Which solvable potential comes closest to a Song–Lin-type potential for charmonium?

In the continuum in three dimensions, H = −0.625∇² + V(r), in GeV and GeV⁻¹, for two quarks of mass 1.6, with V(r) = −0.6/√r + 0.5√r. With n radial nodes, bound the levels (n = 0, ℓ = 0), (n = 0, ℓ = 1), (n = 1, ℓ = 0) and (n = 1, ℓ = 1) by pointwise comparison with solvable potentials. Errors, in brackets, are relative to the kinetic energy.

Bounds are rounded outwards (lower ones down, upper ones up). Errors and the gap come from the printed numbers.

Let U be V plus the centrifugal term. If U − W ≥ c everywhere, min–max puts each level above c plus W's level, and U − W ≤ c puts it below. Each c is proved in interval arithmetic, for rounded parameters. Only some of the forms tried are listed. On each side the last is the best, leaving aside any that barely improves on a simpler one. Errors are measured from the middle of the node count's interval.

For n = 0, ℓ = 0, U = −0.6/√r + 0.5√r, and a validated node count gives 0.5156 < E < 0.5157, with a kinetic energy near 0.290.
- The Coulomb form, W = 0.625[s(s − 1)/r² − b/r], has the level 0.625[−b²/(2n + 2s)²]. With s = 1 and b = 1.32: W = −0.825/r and U − W ≥ 0.6724, tightest at r ≈ 1.5. Adding 0.625[−(1.32/2)²] ≈ −0.2723 gives E ≥ 0.400 (40%).
- The Pöschl–Teller form, W = 0.625[α²s(s − 1)/sinh²(αr) − α²b(b + 1) sech²(αr)], has the level 0.625[−α²(b − s − 2n)²] if b > s + 2n. With α = 0.49, s = 0.85 and b = 2.06: W = −0.01913296875/sinh²(0.49r) − 0.945933975 sech²(0.49r) and U − W ≥ 0.6956, tightest at r ≈ 0.61 and 2.5. Adding 0.625[−(0.49·1.21)²] ≈ −0.2197 gives E ≥ 0.475 (14%).
- From below, the search found no gain from moving s away from 1 in the Coulomb form.
- The oscillator form, W = 0.625[s(s − 1)/r² + b²r²], has the level 0.625[b(4n + 2s + 1)]. With s = 1 and b = 0.306: W = 0.0585225r² and U − W ≤ 0.0539, tightest at r ≈ 2.2. Adding 0.625[0.306·3] ≈ 0.5738 gives E ≤ 0.628 (39%).
- The trigonometric Rosen–Morse form, W = 0.625[s(s − 1)α²/sin²(αr) − bα cot(αr)], has the level 0.625[−b²/(2n + 2s)² + α²(n + s)²] inside a wall at π/α. With α = 0.5, s = 1.23 and b = 1.38: W = 0.044203125/sin²(0.5r) − 0.43125 cot(0.5r) and U − W ≤ 0.507, tightest at r ≈ 0.71 and 2.8. Adding 0.625[0.615² − (1.38/2.46)²] ≈ 0.0397 gives E ≤ 0.547 (11%).
- From above, the search found no gain from moving s away from 1 in the oscillator form.
The gap is 25%. This is how far the two best curves lie from U:
r | 0.48 | 1 | 1.9 | 3.1 | 4.5
probability inside r | 2% | 14% | 50% | 86% | 98%
Pöschl–Teller, below | 0.0198 | 0.0288 | 0.0154 | 0.0132 | 0.1281
trigonometric Rosen–Morse, above | 0.0467 | 0.0099 | 0.0115 | 0.0027 | 0.1504

For n = 0, ℓ = 1, U = −0.6/√r + 0.5√r + 1.25/r², and a validated node count gives 0.86804 < E < 0.86805, with a kinetic energy near 0.312.
- Coulomb, with s = 2 and b = 2.78: W = 1.25/r² − 1.7375/r and U − W ≥ 1.0982, tightest at r ≈ 2.9. Adding 0.625[−(2.78/4)²] ≈ −0.3019 gives E ≥ 0.796 (23%).
- Pöschl–Teller, with α = 0.23, s = 1.72 and b = 4.9: W = 0.0409446/sinh²(0.23r) − 0.955836875 sech²(0.23r) and U − W ≥ 1.19272, tightest at r ≈ 1.8 and 4.4. Adding 0.625[−(0.23·3.18)²] ≈ −0.33434 gives E ≥ 0.8583 (3.1%).
- Oscillator, with s = 2 and b = 0.2: W = 1.25/r² + 0.025r² and U − W ≤ 0.3086, tightest at r ≈ 3.6. Adding 0.625[0.2·5] ≈ 0.6250 gives E ≤ 0.934 (21%).
- Trigonometric Rosen–Morse, with α = 0.28, s = 2.43 and b = 2.96: W = 0.1702701/sin²(0.28r) − 0.518 cot(0.28r) and U − W ≤ 0.81881, tightest at r ≈ 1.8 and 4.2. Adding 0.625[0.6804² − (2.96/4.86)²] ≈ 0.05750 gives E ≤ 0.8764 (2.7%).

For n = 1, ℓ = 0, U = −0.6/√r + 0.5√r, and a validated node count gives 1.0104 < E < 1.0105, with a kinetic energy near 0.335.
- Coulomb, with s = 1 and b = 2.79: W = −1.74375/r and U − W ≥ 1.1004, tightest at r ≈ 2.9. Adding 0.625[−(2.79/4)²] ≈ −0.3041 gives E ≥ 0.796 (64%).
- Pöschl–Teller, with α = 0.28, s = 0.8 and b = 4.63: W = −0.00784/sinh²(0.28r) − 1.2772781 sech²(0.28r) and U − W ≥ 1.1279, tightest at r ≈ 0.63 and 5.0. Adding 0.625[−(0.28·1.83)²] ≈ −0.1641 gives E ≥ 0.963 (14%).
- Oscillator, with s = 1 and b = 0.157: W = 0.015405625r² and U − W ≤ 0.467, tightest at r ≈ 4.7. Adding 0.625[0.157·7] ≈ 0.6869 gives E ≤ 1.154 (43%).
- Trigonometric Rosen–Morse, with α = 0.3, s = 1.46 and b = 2.26: W = 0.0377775/sin²(0.3r) − 0.42375 cot(0.3r) and U − W ≤ 0.8452, tightest at r ≈ 0.87 and 5.5. Adding 0.625[0.738² − (2.26/4.92)²] ≈ 0.2085 gives E ≤ 1.054 (13%).

For n = 1, ℓ = 1, U = −0.6/√r + 0.5√r + 1.25/r², and a validated node count gives 1.2153 < E < 1.2154, with a kinetic energy near 0.356.
- Coulomb, with s = 2 and b = 4.35: W = 1.25/r² − 2.71875/r and U − W ≥ 1.3791, tightest at r ≈ 4.1. Adding 0.625[−(4.35/6)²] ≈ −0.3285 gives E ≥ 1.050 (46%).
- Pöschl–Teller, with α = 0.17, s = 1.66 and b = 7.59: W = 0.019789275/sinh²(0.17r) − 1.17764068125 sech²(0.17r) and U − W ≥ 1.4773, tightest at r ≈ 1.7 and 6.7. Adding 0.625[−(0.17·3.93)²] ≈ −0.2790 gives E ≥ 1.198 (4.9%).
- Oscillator, with s = 2 and b = 0.131: W = 1.25/r² + 0.010725625r² and U − W ≤ 0.5943, tightest at r ≈ 5.8. Adding 0.625[0.131·9] ≈ 0.7369 gives E ≤ 1.332 (33%).
- Trigonometric Rosen–Morse, with α = 0.21, s = 2.63 and b = 3.97: W = 0.11815768125/sin²(0.21r) − 0.5210625 cot(0.21r) and U − W ≤ 1.0552, tightest at r ≈ 1.8 and 6.8. Adding 0.625[0.7623² − (3.97/7.26)²] ≈ 0.1763 gives E ≤ 1.232 (4.7%).

By these comparisons, the step from (n = 0, ℓ = 1) up to (n = 1, ℓ = 0) is between 0.08 and 0.20, which proves their order.